Casimir inequalities for a spin-(½, 5/2) Heisenberg strip with two sites, one triangle and one square per cell

Each cell n ∈ ℤ has spins aₙ and bₙ of lengths ½ and 5/2 (ħ = 1), and

H = Σₙ [2 (aₙ·bₙ + bₙ·aₙ₊₁ + bₙ·bₙ₊₂) + aₙ·aₙ₊₁].

Bound the ground-state energy per cell, e, in exact rationals by adding angular momenta.

Bounds are rounded outwards (lower ones down, upper ones up), but a fraction's decimal after ≈ is rounded to the nearest. The gap and percentages come from the printed bounds, and the one after “at most” is rounded up.

Averaged over n, let x = ⟨aₙ·bₙ + bₙ·aₙ₊₁⟩/2, y = ⟨aₙ·aₙ₊₁⟩ and z = ⟨bₙ·bₙ₊₂⟩, so that e = 4x + y + 2z. A block here is two groups of spins, with one coupling inside each and one between them. The pairs in a group of total length A add up to [A(A + 1) − Σs(s + 1)]/2, and groups of lengths A ≥ B have a scalar product in [−B(A + 1), AB]. A block's lowest level, averaged over its images under the lattice's symmetries, is a linear inequality on the means, and a linear program combines these.

Single bonds give x ≥ −7/4, y ≥ −3/4 and z ≥ −35/4, so e ≥ −7 − 3/4 − 35/2 = −101/4 = −25.25.

Blocks of three spins:
- a₂·(b₁ + b₂) ≥ −½×(5 + 1), so x ≥ −3/2 (the last optimum had −7/4).
- With a₁ + a₂ of length 0 or 1, 2 b₁·(a₁ + a₂) + 7 a₁·a₂ is at least 0 − 21/4 = −21/4 or −7 + 7/4 = −21/4, so 4x + 7y ≥ −21/4 (was −49/4).
- b₃·(b₁ + b₅) ≥ −5/2×(5 + 1), so z ≥ −15/2 (was −35/4).
Then e = (24/7)x + (1/7)(4x + 7y) + 2z ≥ −36/7 − 3/4 − 15 = −585/28 ≈ −20.8929. An optimal point is x = −3/2, y = 3/28, z = −15/2.

Blocks of four spins:
- b₃·(b₁ + a₃ + b₅) ≥ −5/2×(11/2 + 1), so x + 2z ≥ −65/4 (was −33/2).
Then e = (17/7)x + (1/7)(4x + 7y) + (x + 2z) ≥ −51/14 − 3/4 − 65/4 = −289/14 ≈ −20.6429. An optimal point is x = −3/2, y = 3/28, z = −59/8.

Blocks of five spins:
- b₃·(b₁ + a₃ + a₄ + b₅) ≥ −5/2×(6 + 1), so x + z ≥ −35/4 (was −71/8).
Then e = (10/7)x + (1/7)(4x + 7y) + 2(x + z) ≥ −15/7 − 3/4 − 35/2 = −571/28 ≈ −20.3929. An optimal point is x = −3/2, y = 3/28, z = −29/4. Such blocks of six gain nothing in x, y and z alone.

Bring in the uncoupled p = ⟨bₙ·bₙ₊₁⟩, which must cancel in the end:
- With b₁ + b₂ of length 0, 1, 2, 3, 4 or 5, 10 a₂·(b₁ + b₂) + b₁·b₂ is at least −35/4, −71/4, −83/4, −91/4, −95/4 or −95/4, so 20x + p ≥ −95/4.
- With b₁ + b₃ of length 0, 1, 2, 3, 4 or 5, −4 b₂·(b₁ + b₃) + 5 b₁·b₃ is at least −175/4, −195/4, −195/4, −175/4, −135/4 or −75/4, so 5z − 8p ≥ −195/4.
Then e = (1/7)(4x + 7y) + (424/217)(x + z) + (16/217)(20x + p) + (2/217)(5z − 8p) ≥ −3/4 − 530/31 − 380/217 − 195/434 = −17401/868 ≈ −20.0472. An optimal point is x = −39/31, y = −27/868, z = −929/124, p = 175/124.

Bring in the uncoupled q = ⟨aₙ·bₙ₊₁ + bₙ·aₙ₊₂⟩/2, r = ⟨aₙ·bₙ₊₂ + bₙ·aₙ₊₃⟩/2 and t = ⟨bₙ·bₙ₊₄⟩, which must cancel in the end:
- Of the 12 choices of length for a₁ + b₁ + b₃ and a₂ + b₂, −6 (a₂ + b₂)·(a₁ + b₁ + b₃) + 8 (a₁·b₁ + a₁·b₃ + b₁·b₃) + 3 a₂·b₂ is least at (½, 2), (3/2, 2) and (3/2, 3), the first giving −6 − 70 − 21/4 = −325/4, so 5x − 6y + 8z − 12p − 12q + 8r ≥ −325/4.
- With b₁ + a₃ + a₄ + b₅ of length 0, 1, 2, 3, 4, 5 or 6, 12 b₃·(b₁ + a₃ + a₄ + b₅) + 5 (b₁·a₃ + b₁·a₄ + b₁·b₅ + a₃·a₄ + a₃·b₅ + a₄·b₅) is at least −95/2, −169/2, −233/2, −275/2, −295/2, −305/2 or −305/2, so 24x + 5y + 24z + 10q + 10r + 5t ≥ −305/2.
- With a₂ + b₂ + b₃ of length ½, 3/2, 5/2, 7/2, 9/2 or 11/2, −9 a₁·(a₂ + b₂ + b₃) + a₂·b₂ + a₂·b₃ + b₂·b₃ is at least −11, −14, −16, −17, −17 or −16, so x − 9y + p − 8q − 9r ≥ −17.
- With b₁ + b₂ of length 0, 1, 2, 3, 4 or 5, 8 a₂·(b₁ + b₂) + b₁·b₂ is at least −35/4, −63/4, −71/4, −75/4, −75/4 or −71/4, so 16x + p ≥ −75/4.
- With a₁ + a₂ of length 0 or 1, −2 b₃·(a₁ + a₂) + 5 a₁·a₂ is at least 0 − 15/4 = −15/4 or −5 + 5/4 = −15/4, so 5y − 2q − 2r ≥ −15/4.
- With b₁ + a₃ of length 2 or 3, −6 b₅·(b₁ + a₃) + 5 b₁·a₃ is at least −30 − 35/4 = −155/4 or −45 + 25/4 = −155/4, so 5q − 6r − 6t ≥ −155/4.
- b₁·b₅ ≤ 5/2×5/2, so t ≤ 25/4.
Then e = (607/44329)(5x − 6y + 8z − 12p − 12q + 8r) + (13967/177316)(24x + 5y + 24z + 10q + 10r + 5t) + (5213/132987)(x − 9y + p − 8q − 9r) + (16639/132987)(16x + p) + (36921/177316)(5y − 2q − 2r) + (2837/132987)(5q − 6r − 6t) − (47139/177316)t ≥ −197275/177316 − 4259935/354632 − 88621/132987 − 415975/177316 − 553815/709264 − 439735/531948 − 1178475/709264 = −10323089/531948 ≈ −19.4062.

All two-group blocks of up to six among nine consecutive spins (ordered a₁, b₁, a₂, …), with 12 unknowns, give e ≥ −19.3214 from 12 inequalities, a separate certificate that is not printed. The uncoupled p, q, r and t were picked with hindsight, by trying subsets of the means in this program's certificate.

From above, take products of blocks in which two groups at full length are coupled to their least total spin. The projection theorem gives the moments, and a bond between blocks has their product. Periods of 1, 2, 3 and 4 cells were searched.
- Single spins, repeated every four cells: point a₁, a₂, a₃, b₃, b₄ up and b₁, b₂, a₄ down. Then x = (−6×5/4 + 2×5/4)/8 = −5/8, y = (2×1/4 − 2×1/4)/4 = 0 and z = −25/4, so e ≤ −15.
- Pairs, repeated every four cells: couple b₂ with a₂ to total spin 2, pointing up, so that ⟨a₂·b₂⟩ = −7/4, ⟨bᶻ₂⟩ = 7/3 and ⟨aᶻ₂⟩ = −1/3; likewise b₄ with a₄, pointing down; point a₁, b₃ up and b₁, a₃ down. Then x = (−2×5/4 − 2×7/4 + 2×5/6 − 2×7/6)/8 = −5/6, y = (−2×1/6 + 2×1/6)/4 = 0 and z = (−2×25/4 − 2×49/9)/4 = −421/72, so e ≤ −541/36 ≈ −15.0278.
- Up to four spins, repeated every four cells: couple b₁ + b₂ + a₃ (spin 11/2) with a₂ to total spin 5, pointing down, so that, for example, ⟨b₁·a₂⟩ = −65/44, ⟨a₂·a₃⟩ = −13/44, ⟨bᶻ₁⟩ = −325/132, ⟨aᶻ₃⟩ = −65/132 and ⟨aᶻ₂⟩ = 5/12; likewise b₃ + b₄ + a₅ with a₄, pointing up. Then x = (−2×21125/17424 − 4×65/44 + 2×5/4)/8 = −50825/69696, y = (2×325/1584 − 2×13/44)/4 = −13/288 and z = −105625/17424, so e ≤ −15931/1056 ≈ −15.0862.

Numerically, locally translation-invariant density matrices on 7 spins certify e ≥ −20.865 (1 s for the best cluster tried), and a matrix-product state of bond dimension 32 certifies e ≤ −18.113 (2 s). The gap between the rational bounds −19.3214 (from all two-group blocks) and −15931/1056 is 4.24, about 23% of |e| ≈ 18.113. By the numerical bounds, the rational lower bound's own error is at most 29% of that gap.

The matrix-product state has x = −1.043, y = 0.001, z = −6.971, p = 0.039, q = 0.830, r = 0.835 and t = 5.577 (uncertified). Its excess over −10323089/531948, which includes its own error, is the sum of each inequality's slack times its multiplier:

inequality | slack | multiplier | product
5x − 6y + 8z − 12p − 12q + 8r ≥ −325/4 | 16.513 | 607/44329 | 0.226
24x + 5y + 24z + 10q + 10r + 5t ≥ −305/2 | 4.704 | 13967/177316 | 0.371
x − 9y + p − 8q − 9r ≥ −17 | 1.832 | 5213/132987 | 0.072
16x + p ≥ −75/4 | 2.101 | 16639/132987 | 0.263
5y − 2q − 2r ≥ −15/4 | 0.425 | 36921/177316 | 0.088
5q − 6r − 6t ≥ −155/4 | 4.428 | 2837/132987 | 0.094
t ≤ 25/4 | 0.673 | 47139/177316 | 0.179

These products, from the rounded means, add up to 1.293.

With coupling J on the x and z bonds, e = 2Jx + y + Jz. Keep to coupled pairs. Other blocks then matter too:
- a₂·(a₁ + a₃) ≥ −½×(1 + 1), so y ≥ −1/2.

J | optimal x, y, z | e ≥
0 to 2/7 | −7/16, −1/2, −15/2 | −1/2 − (67/8)J
2/7 to 4/7 | −5/4, −1/28, −15/2 | −1/28 − 10J
4/7 to 4 | −3/2, 3/28, −29/4 | 3/28 − (41/4)J